Moment hierarchy for the mixed-spin (1/2, 1) Heisenberg model on a bond-depleted simple cubic lattice, J = (0.8, 0.4, 1)

Spins 1/2 (A and B sites) and 1 (C sites) sit on an infinite simple cubic lattice with 1/6 of its bonds removed. Its 3D cell has four sites (A, B1, B2, C), and C(−1,0,0) is C shifted by (−1,0,0) cells. Each cell's ten bonds form three symmetry classes:
class 1, J₁ = 0.8: A–C, A–C(−1,0,0), A–C(0,−1,0), A–C(−1,−1,0) (making sheets)
class 2, J₂ = 0.4: B1–B2, B1–B2(1,0,0), B1–B2(0,1,0), B1–B2(1,1,0) (making sheets)
class 3, J₃ = 1: A–B1, A–B2(0,0,−1) (making three-site paths)
H = Σ J Sᵢ·Sⱼ counts each bond once, with ħ = 1. Bound the ground-state energy per site, e.

Bounds and proved ranges are rounded outwards (lower ends down, upper ends up). Gaps and percentages come from the printed numbers.

Let c₁, c₂, c₃ be the means of ⟨S·S⟩ over each class. Then e = 0.8 c₁ + 0.4 c₂ + 0.5 c₃. Squares give a first bound. Their four-spin terms cancel by S×S = iS, and an unbonded pair is given its extreme S·S.
Let S be A's spin, and L₁ the sum over C, C(−1,0,0), C(0,−1,0), C(−1,−1,0) and L₃ the sum over B1, B2(0,0,−1). For U = −5.75 S − 0.47 L₁ − 0.5 L₃ + iS×(0.95 L₁ + L₃) and V = 2.87 + S·(0.95 L₁ + L₃),
  0 ≤ U†·U + V² = 33.033775 + 19.9875 S·L₁ + 20.99 S·L₃ + 0.897775 L₁² + 1.895 L₁·L₃ + L₃².
On average S·L₁ = 4c₁, S·L₃ = 2c₃, L₁² ≤ 20, L₁·L₃ ≤ 4 and L₃² ≤ 2, so 79.95 c₁ + 41.98 c₃ ≥ −60.569275.
Let S be B1's spin, and L₂ the sum over B2, B2(1,0,0), B2(0,1,0), B2(1,1,0) and L₃ the spin of A. For U = −3.35 S − 0.5 L₂ − 0.38 L₃ + iS×(L₂ + 0.77 L₃) and V = 1.67 + S·(L₂ + 0.77 L₃),
  0 ≤ U†·U + V² = 11.205775 + 11.39 S·L₂ + 9.0987 S·L₃ + L₂² + 1.535 L₂·L₃ + 0.589075 L₃².
On average S·L₂ = 4c₂, S·L₃ = c₃, L₂² ≤ 6, L₂·L₃ ≤ 1 and L₃² = 0.75, so 45.56 c₂ + 9.0987 c₃ ≥ −3069213/160000.
Multiplying by 0.01001 and 0.00878 and adding gives e ≥ −0.77473 + R, with the remainder R = −0.0003 c₁ − 0.00002 c₂ − 0.00011 c₃ (rounded away from zero). Since c₁ ≤ 1/2, c₂ ≤ 1/4 and c₃ ≤ 1/4, R ≥ −0.00019. So e ≥ −0.7750.

Any state bounds e from above. These repeat a unit along the given cell vectors, perhaps with commuting or disjoint gates on top, so that interval arithmetic can evaluate them on the infinite lattice.
optimized unit | repeated by | e ≤
eight unentangled spins | (1,1,2) (1,0,0) (0,1,0) | −0.625 + 10⁻⁶
eight spins with 20 commuting gates exp(−iθSᶻSᶻ), one a bond, in local axes | (1,1,2) (1,0,0) (0,1,0) | −0.7251
two 8-site clusters | (1,1,2) (1,1,0) (1,−1,0) | −0.6831
two 8-site clusters joined by three 4-site and one 2-site gate | (1,1,2) (1,1,0) (1,−1,0) | −0.7036

The matrix ⟨P†Q⟩ over any list of operators is positive semidefinite in every state. A ground state averaged over symmetries keeps its energy, so entries can be equated under translations and 16 point operations, and many vanish or coincide by spin symmetries and time reversal. Optimizing over the remaining entries, or moments, is a semidefinite program, whose dual certificate is verified in interval arithmetic. Lists are centred on A, B1 and C, with 1 included, and reach is the sum of an operator's sites' distances from the centre, in bonds. For example, with A, C, B1 as sites 0 to 2, the matrix's real part, summed over components, includes
P \ Q | S₀ | S₁ | S₂ | iS₀×S₁ | iS₀×S₂
S₀ | 3/4 | c₁ | c₃ | −c₁ | −c₃
S₁ | c₁ | 2 | ⟨S₁·S₂⟩ | c₁ | 0
S₂ | c₃ | ⟨S₁·S₂⟩ | 3/4 | 0 | c₃
iS₀×S₁ | −c₁ | c₁ | 0 | 1 − (1/2)c₁ | (1/2)⟨S₁·S₂⟩
iS₀×S₂ | −c₃ | 0 | c₃ | (1/2)⟨S₁·S₂⟩ | 3/8 − (1/2)c₃

rung | operators added (how many at each centre) | moments | e ≥ | relative gap to −0.7251 | uncertified c₁, c₂, c₃ | seconds
1 | Sᵢ to reach 1 (7+6+5) | 12 | −1.6548 | 128% | −1.22, −0.75, −0.75 | <0.1
2 | Sᵢ to reach 3 (59+60+51) | 109 | −1.6548 | 128% | −1.22, −0.75, −0.75 | <0.1
3 | Sᵢ·Sⱼ on bonds to reach 5 (94+90+76) | 354 | −1.0334 | 43% | −0.76, −0.49, −0.47 | 0.4
4 | Sᵢ×Sⱼ on bonds to reach 3 (26+26+24) | 482 | −0.7881 | 8.7% | −0.62, −0.32, −0.33 | 0.5
5 | rank-2 SᵢSⱼ on bonds to reach 3 (26+26+24) | 482 | −0.7881 | 8.7% | −0.62, −0.32, −0.33 | 0.6
6 | products of spins two steps apart to reach 2 (93+81+66) | 1229 | −0.7443 | 2.6% | −0.58, −0.32, −0.30 | 2
7 | three-spin products to reach 2 (60+40+24) | 1371 | −0.7440 | 2.6% | −0.58, −0.32, −0.30 | 2
8 | Sᵢ to reach 4 (125+121+109); Sᵢ×Sⱼ on bonds to reach 5 (94+90+76); rank-2 SᵢSⱼ on bonds to reach 5 (94+90+76); three-spin products to reach 4 (156+140+120) | 4047 | −0.7412 | 2.2% | −0.58, −0.32, −0.30 | 34
Rank 2 is the symmetric traceless part of the tensor product, and pairs two steps apart get all three products. Three-spin products live on connected triples, as Sᵢ(Sⱼ·Sₖ) and Sᵢ·(Sⱼ×Sₖ). The levels of a six-arm star require 4c₁ + 2c₃ ≥ −3, but rungs 1, 2, 3, 4 and 5 have −6.38, −6.38, −3.98, −3.14 and −3.14. Rung 6 has −2.92.

Starting from rung 7's −0.7440, each group of operators is either dropped or extended by one shell, and the extensions' gains were used to choose rung 8:
operators | e ≥ if dropped | next reach (how many) | moments | e ≥ if extended
Sᵢ | −0.7574 | 4 (125+121+109) | 2084 | −0.7429
Sᵢ·Sⱼ on bonds | −0.7452 | 7 (202+210+186) | 2142 | −0.7440
Sᵢ×Sⱼ on bonds | −0.7512 | 5 (94+90+76) | 2242 | −0.7428
rank-2 SᵢSⱼ on bonds | −0.7440 | 5 (94+90+76) | 2242 | −0.7440
products of spins two steps apart | −0.7555 | not run | – | –
three-spin products | −0.7443 | 3 (140+124+104) | 1878 | −0.7429
Dropping Sᵢ costs most, 0.0134 or 71% of that rung's gap. Adding Sᵢ·Sⱼ on bonds gained 0.6214 at first, but only 0.0012 of that is lost by dropping them now.

Rung 8 raises the −0.7750 worked out above to −0.7412, with a separate certificate that isn't printed. So −0.7412 ≤ e ≤ −0.7251, which is 0.1001 to 0.1162 below the unentangled state's −0.625. Quantum Monte Carlo on 1024 sites at temperature 1/20 gives an uncertified −0.7337 ± 0.0002, 47% of the way from the lower bound to the upper. Minimizing and maximizing a mean under rung 7 and e ≤ −0.7251 bounds it too.
symmetry-averaged mean | rung 8, uncertified | best trial state | proved range
c₁ | −0.581 | −0.567 | −0.610 to −0.523
c₂ | −0.315 | −0.298 | −0.345 to −0.254
c₃ | −0.301 | −0.304 | −0.380 to −0.203
S·S on A–B2 (2 steps) | 0.213 | not run | 0.128 to 0.244
S·S on A–A(1,0,0) (2 steps) | 0.212 | not run | 0.142 to 0.246
S·S on A–B1(1,0,0) (3 steps) | −0.205 | not run | −0.271 to −0.114
S·S on A–A(0,0,1) (3 steps) | −0.197 | not run | not run
S·S on A–C(0,0,1) (4 steps) | 0.450 | not run | not run

At other values of J₁, rung 7 and a state with commuting gates, its repeating unit and angles chosen afresh for each row, give these bounds, beside the rung's uncertified means:
J₁ | e ≥ | e ≤ | relative gap | c₁ | c₂ | c₃ | S·S on A–B2
0.2 | −0.4134 | −0.4001 | 3.3% | −0.48 | −0.29 | −0.41 | 0.20
0.4 | −0.5168 | −0.5032 | 2.7% | −0.54 | −0.30 | −0.35 | 0.21
0.6 | −0.6285 | −0.6127 | 2.6% | −0.57 | −0.31 | −0.32 | 0.21
1 | −0.8615 | −0.8393 | 2.6% | −0.59 | −0.32 | −0.28 | 0.21
1.2 | −0.9803 | −0.9544 | 2.7% | −0.60 | −0.32 | −0.27 | 0.21
1.6 | −1.2200 | −1.1865 | 2.8% | −0.60 | −0.33 | −0.25 | 0.21